Lowest level of a polyomino of 16 squares with free and hard walls

· · A B · · ·
· C D E F · ·
G H I J K L M
· N O · · · ·
· P · · · · ·

In the union of these 16 unit squares, a particle has the energy ∫|∇ψ|² + ∮αψ², so that ∂ψ/∂n + αψ = 0 on the boundary. Here α = ∞ (hard, ψ = 0) along the right of F; and α = 0 (free, or Neumann) on every other wall. Bound the lowest eigenvalue λ, in the continuum. Where is the coarse lower bound's slack?

Bounds are rounded outwards (lower ones down, upper ones up). Gaps come from the printed bounds.

Along a straight run of squares, the energy per unit probability is at least the lowest level of an interval with the same length and end coefficients.

direction | runs | length | α at the ends | level ≥
along x | AB, NO | 2 | 0, 0 | 0
along x | CDEF | 4 | 0, ∞ | 0.1542
along x | GHIJKLM | 7 | 0, 0 | 0
along x | P | 1 | 0, 0 | 0
along y | ADIO, CHNP | 4 | 0, 0 | 0
along y | BEJ | 3 | 0, 0 | 0
along y | FK | 2 | 0, 0 | 0
along y | G, L, M | 1 | 0, 0 | 0

No square's two runs are cheaper than A's, so slicing gives only λ ≥ 0.

From above, try a piecewise bilinear ψ with these corner values:

 ·  · 14 13 13  ·  ·  ·
 · 17 15 13  9  0  ·  ·
19 18 17 13  8  0  2  2
19 19 18 15  8  4  2  2
 · 20 19 18  ·  ·  ·  ·
 · 20 20  ·  ·  ·  ·  ·

Summed over A to P, ∫|∇ψ|² = (16 + 64 + 28 + 64 + 124 + 436 + 4 + 12 + 88 + 226 + 256 + 40 + 0 + 12 + 52 + 4)/6 = 713/3 and ∫ψ² = (6814 + 5212 + 10114 + 7600 + 4222 + 868 + 12658 + 11670 + 8974 + 4468 + 1024 + 160 + 144 + 13002 + 11050 + 14044)/36 = 28006/9. So λ ≤ 2139/28006 ≤ 0.07638.

Hersch's method gives each shared edge its own number p, and adds p∫ψ² over that edge to the energy on one side and −p∫ψ² on the other, which changes nothing in total. Each square then separates into intervals with these Robin coefficients at their ends (α at walls), and λ is at least the lowest square's level. The table gives each interval's two coefficients and its ground state, with rounded constants and coordinates measured within the square, and adds up the exact levels, each rounded down.

square | x ends: ground state | y ends: ground state | level ≥
A | (0, 0.11): cos(0.326x) | (−0.05, 0): cosh(0.225(1−y)) | 0.1060 − 0.0509 = 0.0551
B | (−0.11, 0): cosh(0.338(1−x)) | (0.18, 0): cos(0.412(1−y)) | −0.1142 + 0.1697 = 0.0555
C | (0, 0.13): cos(0.353x) | (−0.07, 0): cosh(0.268(1−y)) | 0.1245 − 0.0717 = 0.0528
D | (−0.13, 0.18): cos(0.162x + 0.68) | (−0.02, 0.05): cos(0.169y + 0.12) | 0.0261 + 0.0287 = 0.0548
E | (−0.18, 0.66): cos(0.557x + 0.31) | (−0.07, −0.18): cosh(0.509y − 0.14) | 0.3104 − 0.2586 = 0.0518
F | (−0.66, ∞): sin(0.976(1−x)) | (−0.7, 0): cosh(0.948(1−y)) | 0.9533 − 0.8980 = 0.0553
G | (0, 0.05): cos(0.222x) | (0, 0): 1 | 0.0491
H | (−0.05, 0.08): cos(0.160x + 0.30) | (−0.04, 0.07): cos(0.164y + 0.24) | 0.0257 + 0.0269 = 0.0526
I | (−0.08, 0.28): cos(0.408x + 0.19) | (−0.13, 0.02): cosh(0.342(1−y) + 0.059) | 0.1663 − 0.1169 = 0.0494
J | (−0.28, 0.36): sinh(0.142(1−x) + 0.42) | (0, 0.07): cos(0.262y) | −0.0203 + 0.0683 = 0.0480
K | (−0.36, −0.11): cosh(0.712(1−x) − 0.16) | (0, 0.7): cos(0.751y) | −0.5074 + 0.5633 = 0.0559
L | (0.11, −0.05): cos(0.231x − 0.44) | (0, 0): 1 | 0.0534
M | (0.05, 0): cos(0.222(1−x)) | (0, 0): 1 | 0.0491
N | (0, 0.07): cos(0.262x) | (−0.05, 0.04): cosh(0.110(1−y) + 0.38) | 0.0683 − 0.0121 = 0.0562
O | (−0.07, 0): cosh(0.268(1−x)) | (0, 0.13): cos(0.353y) | −0.0717 + 0.1245 = 0.0528
P | (0, 0): 1 | (0, 0.05): cos(0.222y) | 0.0491

Hence λ ≥ 0.0480, set by J. Subdividing tightens this. Each row below uses the optimal p on its grid for the lower bound, and Rayleigh–Ritz with piecewise biquadratic functions for the upper one. Graded parts grow as 1:3:5:… from both ends.

parts per side | numbers p | functions | lower | upper | gap/upper | time
1 | 20 | 86 | 0.0523 | 0.0690 | 24% | 10 ms
2 equal | 104 | 300 | 0.0577 | 0.0675 | 15% | 20 ms
4 graded | 464 | 1112 | 0.0619 | 0.0660 | 6.2% | 50 ms
8 graded | 1952 | 4272 | 0.0637 | 0.0654 | 2.6% | 0.2 s
16 graded | 8000 | 16736 | 0.06447 | 0.06512 | 1.0% | 0.8 s

With undivided squares, the best p makes all 16 levels equal, and their Lagrange multipliers act as probabilities. On the best trial state the 16 inequalities have a total slack of 0.06512 − 0.0523 ≈ 0.013. The shares, uncertified, are:

square | multiplier | trial probability | slack
P | 10.7% | 12.1% | 0.3%
G | 10.0% | 11.0% | 0.3%
N | 9.9% | 10.9% | 0.3%
H | 9.1% | 9.8% | 0.5%
O | 8.9% | 9.5% | 2.6%
C | 8.2% | 8.8% | 0.5%
I | 7.4% | 7.7% | 1.0%
D | 6.6% | 6.8% | 1.2%
A | 6.1% | 6.2% | 1.1%
B | 5.3% | 4.9% | 6.1%
J | 4.5% | 4.2% | 5.5%
E | 4.3% | 4.0% | 3.0%
K | 2.5% | 1.5% | 42.9%
M | 2.9% | 1.0% | <0.1%
F | 1.0% | 0.8% | 17.9%
L | 2.6% | 0.8% | 16.8%